Sums of squares for the interacting cluster chain

Each site n ∈ ℤ has a spin ½, with Pauli matrices Xₙ, Yₙ, Zₙ, and

H = Σₙ [−XₙZₙ₊₁Xₙ₊₂ − 0.5 Zₙ + 0.5 ZₙZₙ₊₁].

Bound the ground-state energy per site, e, by writing H as a constant plus squares.

Bounds are rounded outwards (lower ones down, upper ones up), but values after ≈ are rounded to the nearest. Gaps come from the printed numbers.

Term by term, e ≥ −2. Anticommuting terms do better: (−X₁Z₂X₃ + 0.5Z₁Z₂)² = 1.25, which leaves −0.5Z₁, so e ≥ −0.5 − √1.25 ≥ −1.619.

A square A†A has a nonnegative mean, and a Pauli string's lies in [−1, 1]. Write ≃ for equality once summed over translates.
A = 7 − 2Z₁ + 3Z₁Z₂ − 6X₁Z₂X₃ has A†A = 98 − 28Z₁ − 12Z₂ + 42Z₁Z₂ − 84X₁Z₂X₃ ≃ 98 − 40Z₁ + 42Z₁Z₂ − 84X₁Z₂X₃.
The summand of H is then ≃ (1/84) A†A − 7/6 − (1/42) Z₁, so e ≥ −7/6 − 1/42 = −25/21 ≈ −1.1905.

A better choice:
B = Y₁X₃ + 5iX₁Z₂X₃ − 5iX₃Z₄X₅ has B†B = 51 + 10Z₁Z₂ − 50X₁Z₂Z₄X₅.
C = 9 − 3Z₃ + 2Z₂Z₃ + 2Z₃Z₄ − 4X₁Z₂X₃ − 4X₃Z₄X₅ has C†C = 130 − 12Z₂ − 54Z₃ − 12Z₄ + 36Z₂Z₃ + 36Z₃Z₄ + 8Z₂Z₄ − 72X₁Z₂X₃ − 72X₃Z₄X₅ + 32X₁Z₂Z₄X₅ ≃ 130 − 78Z₁ + 72Z₁Z₂ + 8Z₁Z₃ − 144X₁Z₂X₃ + 32X₁Z₂Z₄X₅.
D = 2 − Z₁Z₃ − 2X₃Z₄X₅ has D†D = 9 − 4Z₁Z₃ − 8X₃Z₄X₅ ≃ 9 − 4Z₁Z₃ − 8X₁Z₂X₃.
The summand of H is then ≃ 0.0038 B†B + 0.0064 C†C + 0.0096 D†D − 1.1122 − 0.0008 Z₁ + 0.0012 Z₁Z₂ − 0.0128 Z₁Z₃ − 0.0016 X₁Z₂X₃ − 0.0148 X₁Z₂Z₄X₅, so e ≥ −1.1434, after subtracting the sizes of the leftover strings.

Matrix-product states of bond dimension χ give e ≤ −1.041 (χ = 2), −1.0730 (χ = 4) and −1.0735 (χ = 8 to 32). From its unrounded means, the best has ⟨B†B⟩ = 3.23, ⟨C†C⟩ = 4.97 and ⟨D†D⟩ = 1.162. With their weights these contribute 0.0123 + 0.0318 + 0.0112 = 0.0553 to its excess of about 0.0699 over −1.1434, and the leftover strings the rest. The best product state found has −0.7813, which puts the correlation energy at about 0.2922. Gaps to −1.0735 below are fractions of that.

A semidefinite program finds the best squares built from all strings, of limited length, in a window of sites, with leftover terms of H bounded by their size:

most factors | most sites spanned | window | strings | e ≥ | gap | time
1 | 1 | 4 | 13 | −1.563 | 168% | 0.01 s
1 | 1 | 12 | 37 | −1.563 | 168% | 0.01 s
2 | 2 | 4 | 40 | −1.162 | 30% | 0.01 s
2 | 2 | 10 | 112 | −1.098 | 8.4% | 0.04 s
2 | 3 | 6 | 100 | −1.094 | 7.0% | 0.03 s
3 | 3 | 4 | 112 | −1.162 | 30% | 0.03 s
3 | 3 | 6 | 208 | −1.087 | 4.6% | 0.1 s
2 | 3 | 10 | 184 | −1.091 | 6.0% | 0.1 s
3 | 3 | 8 | 304 | −1.0793 | 2.0% | 0.6 s
3 | 3 | 12 | 496 | −1.0758 | 0.79% | 4 s
3 | 4 | 6 | 397 | −1.087 | 4.6% | 0.6 s
4 | 4 | 6 | 640 | −1.087 | 4.6% | 2 s

So −1.0758 ≤ e ≤ −1.0735. The lower bound comes from the row (3, 3, 12), by a separate certificate that is not printed.

uncertified mean | best row's optimum | trial state
XₙZₙ₊₁Xₙ₊₂ | 0.931 | 0.939
Zₙ | 0.171 | 0.166
ZₙZₙ₊₁ | −0.117 | −0.103
ZₙZₙ₊₂ | 0.121 | 0.081
XₙZₙ₊₁Zₙ₊₃Xₙ₊₄ | 0.927 | 0.935